Quantum bond vibrations in an acyclic C₁₃H₁₅⁺ skeleton

In a Su–Schrieffer–Heeger model without Coulomb terms, 12 π electrons in all, each of spin ½, move on 13 carbon atoms, bonded along 1–2–3–4–5–6–7–8, 2–13, 5–11–12, 6–9–10. The one-electron matrix h has −t on each of the 12 bonds, and each t is the coordinate of its own untruncated oscillator, with the potential (t − 1)²/κ and the quantum ω. In units of an unstrained bond's hopping, κ = 0.4 and ω = 0.05. Enclose the ground energy E, counted from the free oscillators' zero-point energy.

Bounds are rounded outwards (lower ones down, upper ones up), and both terms of a bond's energy are rounded so as to lower it. The tables' gaps come from the printed numbers.

At t = 1, det(x + h) = x(x − 1)(x + 1)(x² − 2)(x⁸ − 9x⁶ + 23x⁴ − 14x² + 1). The occupied Hückel levels are −2.197, −1.826, −1.414, −1.000, −0.870, −0.287, which before rounding give −15.187. A Lewis structure that doubles 2–13, 3–4, 5–6, 7–8, 9–10, 11–12, at t = 1.4, gives E ≤ −6·2.4 = −14.4.

At any geometry the electrons' energy is at least −tr|X| − μ, with X = h − μ, and tr|X| ≤ tr(A + XA⁻¹X)/2 for every matrix A > 0. That is quadratic in the t's, so H lies above a set of softened harmonic oscillators. For μ = 0 and a diagonal A, each atom adds −A/2. A bond gains −ct², with c the mean of 1/A on its two atoms, and its ground energy is −c/(1 − κc) + (ω/2)(√(1 − κc) − 1).
A = 1.8, as in McClelland's bound, gives E ≥ −13·0.9 − 12(0.7143 + 0.003) = −20.3076. Better, take A = 1.3 on the five atoms with one bond, 1.8 on the five atoms with two bonds and 2.2 on the three atoms with three bonds:
three bonds of type 1–2: c = 155/234, 1 − κc = 86/117, energy −0.9012 − 0.0036
two bonds of type 1–3: c = 175/286, 1 − κc = 108/143, energy −0.8102 − 0.0033
one bond of type 2–2: c = 5/9, 1 − κc = 7/9, energy −0.7143 − 0.003
five bonds of type 2–3: c = 50/99, 1 − κc = 79/99, energy −0.633 − 0.0027
one bond of type 3–3: c = 5/11, 1 − κc = 9/11, energy −0.5556 − 0.0024
So E ≥ −(5·1.3 + 5·1.8 + 3·2.2)/2 − 3·0.9048 − 2·0.8135 − 1·0.7173 − 5·0.6357 − 1·0.558 = −19.8452.

From above, relaxing the bonds to t = 1 + κp, with p the bond order, moves the levels to −2.69, −2.25, −1.78, −1.36, −1.18, −0.44, at an elastic cost of 2.122. From the unrounded levels, that determinant gives E ≤ −17.284, and mixing in states with one phonon and one electron–hole pair gives E ≤ −17.296 (20 ms). The unrounded levels' HOMO–LUMO gap goes from 0.287 to 0.442. The tables give upper minus lower bound relative to the upper bound's gain over Hückel, here 2.109. The choice A = |X|, with μ at the Fermi level, makes the inequality exact at one geometry. At the relaxed one its diagonal is 0.94, 2.08, 1.54, 1.63, 1.86, 1.83, 1.71, 1.23, 1.71, 1.23, 1.71, 1.24, 0.94. The first two rows are worked above, and the last bound is a separate certificate with a full matrix A.
A | E ≥ | gap
a number | −20.3076 | 143%
by number of bonds | −19.8452 | 121%
|X| with every t ≈ 1.25 | no bound: the oscillators are unstable | undefined
|X| at the relaxed geometry | no bound: the oscillators are unstable | undefined
optimized (40 ms) | −17.365 | 3.3%

The optimized A leaves frequencies of 0.34, 0.65, 0.68, 0.68, 0.70, 0.74, 0.76, 0.86, 0.87, 0.87, 0.89, 0.90 times ω. Against the determinant it loses 0.081, 4.1% of that in the potential's minimum and 95.9% in zero-point energy, while the phonon admixture gains 0.012. Uncertified:
bonds | Hückel p | relaxed t | mean t in the lower bound
1–2, 2–13 | 0.64 | 1.26 | 1.26
2–3 | 0.41 | 1.15 | 1.15
3–4 | 0.80 | 1.33 | 1.33
4–5 | 0.48 | 1.18 | 1.18
5–6 | 0.62 | 1.27 | 1.26
5–11 | 0.45 | 1.16 | 1.16
6–7, 6–9 | 0.46 | 1.17 | 1.17
7–8, 9–10, 11–12 | 0.88 | 1.36 | 1.36

one change | range of relaxed t | E ≥, relaxed A | E ≥, optimized A | E ≤ | gap
ω = 0.03 | as above | unstable | −17.334 | −17.292 | 2.0%
ω = 0.3 | as above | unstable | −17.708 | −17.350 | 17%
ω = 0.5 | as above | unstable | −17.952 | −17.385 | 26%
ω = 1 | as above | unstable | −18.502 | −17.455 | 46%
κ = 0.1 | 1.04 to 1.09 | −15.730 | −15.729 | −15.710 | 3.6%
κ = 0.2 | 1.08 to 1.18 | −16.274 | −16.273 | −16.236 | 3.5%
κ = 0.3 | 1.11 to 1.27 | −16.820 | −16.818 | −16.765 | 3.4%
κ = 1.2 | 1.35 to 2.13 | unstable | −21.856 | −21.644 | 3.3%
κ = 1.5 | 1.41 to 2.43 | unstable | −23.596 | −23.314 | 3.5%